A moment bootstrap for the ionic t–V model on the square lattice at n = 1/2

Spinless fermions move on an infinite two-dimensional lattice with sites A and B in each cell. Each cell's bonds, with the far end's cell offset in brackets, are A–B, B–A(1,0), B–A(0,1), B–A(1,1). Each site has four bonds.

  H = Σ_bonds [−t T_ij + V q_i q_j] + Σ_sites ε q_i,

with T_ij = c†_i c_j + h.c. and q_i = n_i − ½. Here t = 1 and V = −1; ε = 0.25 on A; ε = −0.25 on B. There are n = 1/2 fermions per site, or 1 per cell, and e is the ground-state energy per site. Which families of operators raise the lower bound on e most?

Bounds on e are rounded outwards (lower ones down, upper ones up). Gaps and percentages come from the rounded bounds.

For any operators O_a, the matrix ⟨O_a† O_b⟩ is positive semidefinite. The expectation values (moments) of a ground state averaged over the symmetries of H, particle–hole included, obey this. So the least energy of all symmetric moments that do, and that have the given density, is a lower bound, which a sum of squares certifies. Sites are named by position, so B10 is site B of cell (1,0). The equations of motion
  [c(A11), H] = −[c(B00) + c(B01) + c(B10) + c(B11)] + 0.25 c(A11) − [q(B00) + q(B01) + q(B10) + q(B11)] c(A11),
  [c(B00), H] = −[c(A00) + c(A01) + c(A10) + c(A11)] − 0.25 c(B00) − [q(A00) + q(A01) + q(A10) + q(A11)] c(B00)
suggest which O to try.

Positive density matrices on single bonds, kept throughout, give e ≥ −1.5040. At that optimum the amplitudes g = ⟨c†_i c_j⟩ around site A have Σg² = 4 × 0.499² ≈ 0.996, above Pauli's limit ⟨n⟩(1 − ⟨n⟩) = 0.469 × 0.531 ≈ 0.249. Operators are taken from windows: those of radius 0 to 4, counted in bonds, around the sites A00 B00 A01 hold 3, 10, 21, 36 and 55 sites. Taking as O every c_i and c†_i in the largest window gives −0.9177. With windows of radius 0, 1, 2, 3 and 4 this bound is −1.2108, −0.9494, −0.9298, −0.9219 and −0.9177.

Upper bounds come from trial states. Uncorrelated sites, filled at random so as to minimize just the on-site terms, have energy 0.375. A Hartree–Fock state with about equal densities on equivalent sites gives e ≤ −0.7349. Separate strips holding 9/10 of the bonds, in matrix-product states of bond dimension 50, give e ≤ −0.6957. A gap is the distance from a lower bound to −0.7349, relative to the energy 0.375 + 0.7349 = 1.1099 gained over the uncorrelated sites.

Each round now tries every remaining family and keeps the best. One-site operators fill the window of radius 4, and the others that of radius 3, which has 56 bonds. Here a pair i, j is a bond; a triple i, j, k is any three connected sites; l is two bonds from i. Adjoints are included. The 6-site ρ is the density matrix of the sites B00 A01 B01 A10 B10 A11. A ground state also has ⟨[H, O]⟩ = 0, which is tried for number-conserving O of low degree whose equation needs no new moments. Trials above a size limit were skipped. Each entry is the rise of the rounded lower bound, in percent of the distance 0.1828 from −0.9177 to the upper bound, and 0 stands for anything under 0.05.
family | new moments at first | round 1 | round 2 | round 3 | round 4
{n_i, c†_i c_j} | 171 | 1.1 | 5.5 | 1.0 | kept
c_i c_j | 49 | 0 | 0 | 0 | 0
q_i c_j | 237 | 43.8 | kept | kept | kept
q_i q_j | 49 | 0 | 0 | 0 | 0.1
c_i c_j c_k | 278 | 0 | 0 | 0 | 0
c†_i c_l | 253 | 0 | 0 | 0 | not tried
c_i c_l | 128 | 0 | 0 | 0 | 0
q_i c_l | 591 | 0 | not tried | not tried | not tried
6-site ρ | 135 | 24.6 | 8.4 | kept | kept
⟨[H, O]⟩ = 0 | 0 | no equations | 0 | 0.3 | 0.9
Once q_i c_j is in, the gain from {n_i, c†_i c_j} grows from 1.1% to 5.5%. Once {n_i, c†_i c_j} is in, the gain from ⟨[H, O]⟩ = 0 grows from 0.3% to 0.9%. Most of what {n_i, c†_i c_j} offered in round 2 is also supplied by 6-site ρ.

In the ladder each row adds to those above it. The last columns are some uncertified means at one optimum. Sums and limits use their unrounded values.
added | moments | largest matrix | seconds for this solve alone | lower bound | gap | q_i on A | q_i on B | T_ij | q_i q_j | Σg² | Pauli's limit
bonds only | 3 | 2 | <0.1 | −1.5040 | 69% | −0.031 | 0.031 | 0.998 | −0.250 | 0.996 | 0.249
c_i | 36 | 55 | <0.1 | −0.9177 | 16% | −0.024 | 0.024 | 0.414 | 0.041 | 0.172 | 0.249
q_i c_j | 273 | 167 | 2 | −0.8376 | 9.3% | −0.028 | 0.028 | 0.384 | 0.032 | 0.147 | 0.249
6-site ρ | 385 | 167 | 3 | −0.8223 | 7.9% | −0.029 | 0.029 | 0.386 | 0.021 | 0.149 | 0.249
{n_i, c†_i c_j} | 540 | 168 | 4 | −0.8204 | 7.7% | −0.029 | 0.029 | 0.385 | 0.021 | 0.148 | 0.249
⟨[H, O]⟩ = 0 | 540 | 168 | 4 | −0.8188 | 7.6% | −0.030 | 0.030 | 0.383 | 0.023 | 0.147 | 0.249

From the bound −0.8188 after round 4, leaving out c_i costs 0.0729; q_i c_j costs 0.0484; 6-site ρ costs 0.0088; {n_i, c†_i c_j} costs 0.0030; ⟨[H, O]⟩ = 0 costs 0.0016.

The gap 0.0839 of the best bound splits among the terms of H by the difference of their uncertified means:
term | coefficient per site | mean in the bound | in the best trial state | part of the gap
q_i on A | 0.125 | −0.0303 | −0.0620 | −0.004
q_i on B | −0.125 | 0.0303 | 0.0620 | −0.004
T_ij | −2 | 0.3828 | 0.4045 | −0.043
q_i q_j | −2 | 0.0228 | −0.0447 | 0.135

Result: −0.8188 ≤ e ≤ −0.7349, a gap of 7.6%.